The Neumann gap of a decomino

· A B · ·
· · C D E
F G H · ·
I · J · ·

With ∂ψ/∂n = 0 on the boundary of these 10 unit squares, the continuum −∇² has λ₁ = 0. Bound λ₂. Where does the comparison with a graph lose?

Bounds are rounded outwards (lower ones down, upper ones up). Widths come from the printed bounds.

Let m be the mean of ψ on a square. Over adjacent pairs, Σ(m − m′)² ≤ ∫|∇ψ|², and the variance within the squares is at most ∫|∇ψ|²/π². Adding the variances between and within them gives 1/λ₂ ≤ 1/a + 1/π², where a is the gap of the squares' graph Laplacian.

The graph is a tree. Join every pair of squares by its path. By Cauchy–Schwarz, 10/a is at most the largest total length of the paths through one link.

link | smaller side | sizes | each side's summed distances to it | total length
CH | ABCDE | 5, 5 | 6, 7 | 5×5 + 5×6 + 5×7 = 90
GH | FGI | 3, 7 | 3, 12 | 3×7 + 7×3 + 3×12 = 78
FG | FI | 2, 8 | 1, 19 | 2×8 + 8×1 + 2×19 = 62
BC | AB | 2, 8 | 1, 15 | 2×8 + 8×1 + 2×15 = 54
CD | DE | 2, 8 | 1, 15 | 2×8 + 8×1 + 2×15 = 54
FI | I | 1, 9 | 0, 27 | 9 + 27 = 36
AB | A | 1, 9 | 0, 23 | 9 + 23 = 32
DE | E | 1, 9 | 0, 23 | 9 + 23 = 32
HJ | J | 1, 9 | 0, 17 | 9 + 17 = 26

So a ≥ 1/9 and λ₂ ≥ 0.109. The Laplacian has the diagonal (1, 2, 3, 2, 1, 2, 2, 3, 1, 1). With 0.169 taken off it, the pivots are 0.831, 0.628, 1.24, 1.02, −0.146, 1.83, 1.28, 4.86, 0.016, 0.135. Only E's is negative, so a > 0.169 and λ₂ ≥ 0.166. From above, try a bilinear ψ with these corner values:

  · −16 −15 −14   ·   ·
  · −16 −13 −11 −14 −16
 21  17   3  −6 −14 −16
 23  19   7   4   ·   ·
 23  24   6   7   ·   ·

Summed from A to J, ∫|∇ψ|² = (34 + 52 + 856 + 244 + 24 + 120 + 1072 + 546 + 76 + 28)/6 = 1526/3, ∫ψ² = (8116 + 6346 + 2038 + 4672 + 8112 + 14460 + 5296 + 408 + 17854 + 1306)/36 = 17152/9 and ∫ψ = 1/2. Without its mean, ψ gives λ₂ ≤ 0.267. On triangles of diameter h, Crouzeix–Raviart elements with Liu's correction, and conforming linear ones, give these lower and upper bounds:

h | edges | lower | upper | width/upper | time
1 | 71 | 0.195 | 0.273 | 29% | 7 ms
1/2 | 262 | 0.214 | 0.245 | 13% | 10 ms
1/4 | 1004 | 0.222 | 0.235 | 5.5% | 30 ms
1/8 | 3928 | 0.2263 | 0.2311 | 2.1% | 0.1 s (also bounding λ₃ to λ₆)

Test each step on an accurate normalized trial state, of energy 0.2286 (uncertified). Its Σ(m − m′)² is 0.172, which is 75% of that energy. Its means carry 98.4% of the norm, and their Rayleigh quotient on the graph is 0.175, against a ≈ 0.170. The largest jumps in m are 0.21 at CH, 0.21 at GH, 0.19 at FG and 0.13 at BC.